Flux 0 or π in the Hubbard model on the diamond chain

Spin-½ electrons move on an infinite one-dimensional lattice with sites A, B and C in each cell. Each cell's bonds, with the far end's cell offset in brackets, are A–B, A–C, B–A(1), C–A(1). Coordination numbers are 4 for A, and 2 for B and C.

  H = −Σ_bonds t T_ij + Σ_sites U d_i,

with T_ij = Σ_σ (c†_iσ c_jσ + h.c.), n_i = n_i↑ + n_i↓ and d_i = n_i↑ n_i↓. Here t = 1 and U = 6. In a second model t has the opposite sign on A–B, in every cell. Which has the lower ground-state energy per site e, at n = 1/6, 1/3, 2/3, 5/6 and 1 electrons per site?

Bounds are rounded outwards (lower ones down, upper ones up). Gaps come from the printed numbers.

Only the product of signs around a ring matters. The mean diagonal element of the k-th power of the matrix −t_ij sums closed walks of k steps. For k = 2 to 6 it is 8/3, 0, 16, 0 and 320/3 in the first model, and 8/3, 0, 32/3, 0 and 128/3 in the second, so rings of four sites tell them apart.

Lower bounds come from Anderson's argument. In a symmetry-averaged state equivalent terms have equal means, so one cell of H − μ Σ n_i has the same mean as any cluster operator h with the same total coefficient for each type of term. That mean is at least the lowest level of h over all particle numbers. The equivalent sites are B ~ C. In the second model the symmetries may change signs of c, so within a type a hopping on a reversed bond counts with a minus sign. The coefficients are optimized on the sites A0 B0 C0 A1, and then on A0 B0 C0 A1 B1 C1 A2, there with T_ij and S_i·S_j allowed on further pairs (S_i the spin at i), in 2 s a point. Sites are named by position, so B1 is site B of cell 1. Upper bounds are from matrix-product states of bond dimension up to 56. The gap between the two is given relative to the energy that the upper bound gains over uncorrelated sites, filled at random so as to minimize just the on-site terms. These have energy 0.

For the first model at n = 2/3, with sites numbered from 1 as listed, the coefficients on four sites, at μ = 0.93, round to
  h = −4(T_12 + T_13 + T_24 + T_34)/4 + 6(d_1 + d_4)/2 + 12(d_2 + d_3)/2 − 0.93(n_1 + n_4)/2 − 1.86(n_2 + n_3)/2.
With 0, 1, 2, … electrons the lowest levels are about 0.00, −2.71, −4.810, −4.814, −4.797, −2.50, 0.71, 6.25, 12.42. The proved minimum gives e ≥ [−4.8139 + 0.93 × 2]/3 ≥ −0.9847. A separate certificate, not shown, has less rounded coefficients, and its own minimum over all particle numbers gives −0.9842.

For the second, the coefficients on four sites, at μ = −0.21, round to
  h = T_12 − T_13 − T_24 − T_34 + 3 d_1 + 3 d_4 + 6 d_2 + 6 d_3 + 0.11 n_1 + 0.1 n_4 + 0.21 n_2 + 0.21 n_3.
The levels are about 0.00, −1.26, −2.515, −2.516, −2.07, 1.67, 5.74, 12.50, 19.26. The proved minimum gives e ≥ [−2.5157 − 0.21 × 2]/3 ≥ −0.9786. A separate certificate with less rounded coefficients gives −0.9783.

The table's other lower bounds, including all those on 7 sites, come from separate certificates that are not shown. Unless stated otherwise, what follows uses the better lower bound in each row.
n | model | lower bound, 4 sites | lower bound, 7 sites | upper bound | gap
1/6 | first | −0.4715 | −0.4581 | −0.4402 | 4.1%
1/6 | second | −0.3334 | −0.3334 | −0.3333 | 0.030%
1/3 | first | −0.8520 | −0.7947 | −0.7513 | 5.8%
1/3 | second | −0.6667 | −0.6667 | −0.6666 | 0.015%
2/3 | first | −0.9842 | −0.8952 | −0.8576 | 4.4%
2/3 | second | −0.9783 | −0.9250 | −0.9111 | 1.5%
5/6 | first | −0.8285 | −0.7371 | −0.6772 | 8.8%
5/6 | second | −0.9499 | −0.8014 | −0.7504 | 6.8%
1 | first | −0.6556 | −0.4926 | −0.4679 | 5.3%
1 | second | −0.8377 | −0.5260 | −0.5134 | 2.5%

The second energy minus the first lies, at
  n = 1/6: between −0.3334 + 0.4402 = 0.1068 and −0.3333 + 0.4581 = 0.1248, so the first model is lower.
  n = 1/3: between −0.6667 + 0.7513 = 0.0846 and −0.6666 + 0.7947 = 0.1281, so the first model is lower.
  n = 2/3: between −0.9250 + 0.8576 = −0.0674 and −0.9111 + 0.8952 = −0.0159, so the second model is lower.
  n = 5/6: between −0.8014 + 0.6772 = −0.1242 and −0.7504 + 0.7371 = −0.0133, so the second model is lower.
  n = 1: between −0.5260 + 0.4679 = −0.0581 and −0.5134 + 0.4926 = −0.0208, so the second model is lower.
The 4-site bounds already decide n = 1/6 and 1/3. By continuity the two energies cross between n = 1/3 and 2/3.